Cutting a C₁₈H₁₄ cation with three hexagons into fragments: lower bounds in the Hubbard model

The neutral parent is C₁₈H₁₄, with the SMILES C=Cc1ccc2cc(C=C)c3ccccc3c2c1. Its 18 carbons, numbered in that order, have one π orbital each, and the 20 bonds are 1–2–…–10, 11–12–…–18, 3–18, 6–17, 8–11 and 11–16. The Hamiltonian is H = −t Σ hᵢⱼ + U Σ nᵢ↑nᵢ↓, where hᵢⱼ = Σσ (c†ᵢσ cⱼσ + h.c.) hops along a bond. Here t = 1 and U = 4, so energies are in units of t.

We bound E₀, the lowest energy of this finite lattice model with 17 π electrons, using interacting pieces of at most six atoms.

Bounds are rounded outwards (lower ones down, upper ones up), unless marked “about”. Gaps and percentages come from the printed numbers.

From above, the best determinant found gives −10.082 and a matrix-product state of bond dimension 200 gives E₀ ≤ −12.565, with a hopping energy of −19.5. For a lower bound, put xᵢ = nᵢ − 1 and qᵢ = xᵢ²/2. Since Σxᵢ = −1, the on-site terms equal 4Σqᵢ − 2, and any multiple μ(Σxᵢ + 1) can be subtracted. If H is cut into pieces, E₀ is at least the sum of their lowest eigenvalues, each taken over all electron numbers N and spins S (Anderson's bound).

Start with the bonds. Each term is shared equally among those of the 20 pieces that contain it. Here μ = −1.8, which leaves a constant of −0.2. Like pieces share a row.

piece | how many | N, S | energy ≥
−h₁₂ + 4q₁ + 2q₂ + 1.8x₁ + 0.9x₂ | 2 | 2, 0 | −1.042
−h₂₃ + 2q₂ + (4/3)q₃ + 0.9x₂ + 0.6x₃ | 10 | 2, 0 | −1.343
−h₄₅ + 2(q₄ + q₅) + 0.9(x₄ + x₅) | 4 | 2, 0 | −1.237
−h₆,₁₇ + (4/3)(q₆ + q₁₇) + 0.6(x₆ + x₁₇) | 4 | 2, 0 | −1.442

So E₀ ≥ −0.2 − 2×1.042 − 10×1.343 − 4×1.237 − 4×1.442 = −26.430. The pieces' ground states disagree: ⟨q₂⟩ is 0.111 in {1, 2} but 0.156 in {2, 3} (the trial state has 0.109). Moving a little of a term to the piece where it contributes the higher energy raises the sum.

The next table tunes the shares, then adds a free-electron piece that spans the whole graph (its minimum is −Σ|one-electron levels|), and then lets overlapping pieces trade terms Sᵢ·Sⱼ, xᵢxⱼ and longer hops that cancel in the sum. Each entry has its own tuned μ. A piece that lies inside a larger one is dropped. A linking piece is a bond that those rings miss, with its neighbours if that makes at most six.

pieces | how many | atoms in each | equal | tuned | free piece | trades | gap/hopping energy | seconds
bonds | 20 | 2 | −26.21 | −26.02 | −19.98 | −19.98 | 38% | 4.7
stars (an atom and its neighbours) | 16 | 3–4 | −16.56 | −15.23 | −15.23 | −15.15 | 13% | 7.2
connected triples | 28 | 3 | −18.41 | −17.19 | −16.70 | −16.39 | 20% | 12
hexagons with linking pieces | 5 | 5–6 | −15.36 | −14.91 | −14.76 | −14.49 | 9.9% | 14
connected sets of four | 46 | 4 | −18.11 | −14.95 | −14.95 | −14.59 | 10% | 52
bonds with all their neighbours | 18 | 4–6 | −16.45 | −14.48 | −14.48 | −14.07 | 7.7% | 65

For the bonds with all their neighbours, the three steps remove 51%, 0% and 11% of the equal shares' gap. Without the free piece, the tuned bonds do worse than simply dropping U, which gives about −23.88.

Here is a whole certificate on the hexagons with linking pieces, with the shares from the column “free piece” rounded. Here μ = −1.2, which leaves a constant of −0.8. A piece's slack is its mean in the trial state less its bound.

piece | copies | N, S | energy ≥ | slack
−(h₁₂ + h₂₃) − 0.4(h₃₄ + h₃,₁₈) + 4(q₁ + q₂) + 2.5q₃ + 0.7(q₄ + q₁₈) + 1.2(x₁ + x₂) + 0.6x₃ + 0.2x₄ + 0.1x₁₈ | 1 | 4, 0 | −1.823 | 0.197
−0.6(h₃₄ + h₃,₁₈) − h₄₅ − 0.9h₅₆ − 0.4h₆,₁₇ − 0.7h₁₇,₁₈ + 1.5q₃ + 3.3(q₄ + q₁₈) + 4q₅ + 2q₆ + 2.3q₁₇ + 0.6(x₃ + x₁₇) + x₄ + 1.2x₅ + 0.5x₆ + 1.1x₁₈ | 1 | 5, 1/2 | −2.742 | 0.443
−0.9h₆₇ − 0.4h₆,₁₇ − 0.6h₇₈ − 0.3(h₈,₁₁ + h₁₁,₁₆) − 0.5h₁₆,₁₇ + 2q₆ + 3.5q₇ + 1.1(q₈ + q₁₁) + 1.7(q₁₆ + q₁₇) + 0.7x₆ + 1.1x₇ + 0.5(x₈ + x₁₇) + 0.3x₁₁ + 0.4x₁₆ | 1 | 5, 1/2 | −2.105 | 0.648
−0.4h₇₈ − (h₈₉ + h₉,₁₀) − 0.6h₈,₁₁ + 0.5q₇ + 2.9q₈ + 4(q₉ + q₁₀) + 0.8q₁₁ + 0.1x₇ + 0.7x₈ + 1.2(x₉ + x₁₀) + 0.2x₁₁ | 1 | 4, 0 | −1.999 | 0.251
−0.9h₁₁,₁₂ − 0.5h₁₁,₁₆ − (h₁₂,₁₃ + h₁₃,₁₄ + h₁₄,₁₅) − 0.8h₁₅,₁₆ + 2.1q₁₁ + 4(q₁₂ + q₁₃ + q₁₄ + q₁₅) + 2.3q₁₆ + 0.7x₁₁ + 1.2(x₁₂ + x₁₃ + x₁₄ + x₁₅) + 0.8x₁₆ | 1 | 5, 1/2 | −3.285 | 0.274
−0.1(h₅₆ + h₆₇ + h₈,₁₁ + h₁₁,₁₂) − 0.2(h₆,₁₇ + h₁₁,₁₆ + h₁₅,₁₆) − 0.5h₁₆,₁₇ − 0.3h₁₇,₁₈ + 0.1x₁₇ | 1 | free | −2.124 | 0.500

So E₀ ≥ −0.8 − 1.823 − 2.742 − 2.105 − 1.999 − 3.285 − 2.124 = −14.878. The slacks add up to 2.313, which is this certificate's gap, and 28% of that lies in the piece on {6, 7, 8, 11, 16, 17}. The best entry in the table of all the cuts gives −14.07 ≤ E₀ ≤ −12.565.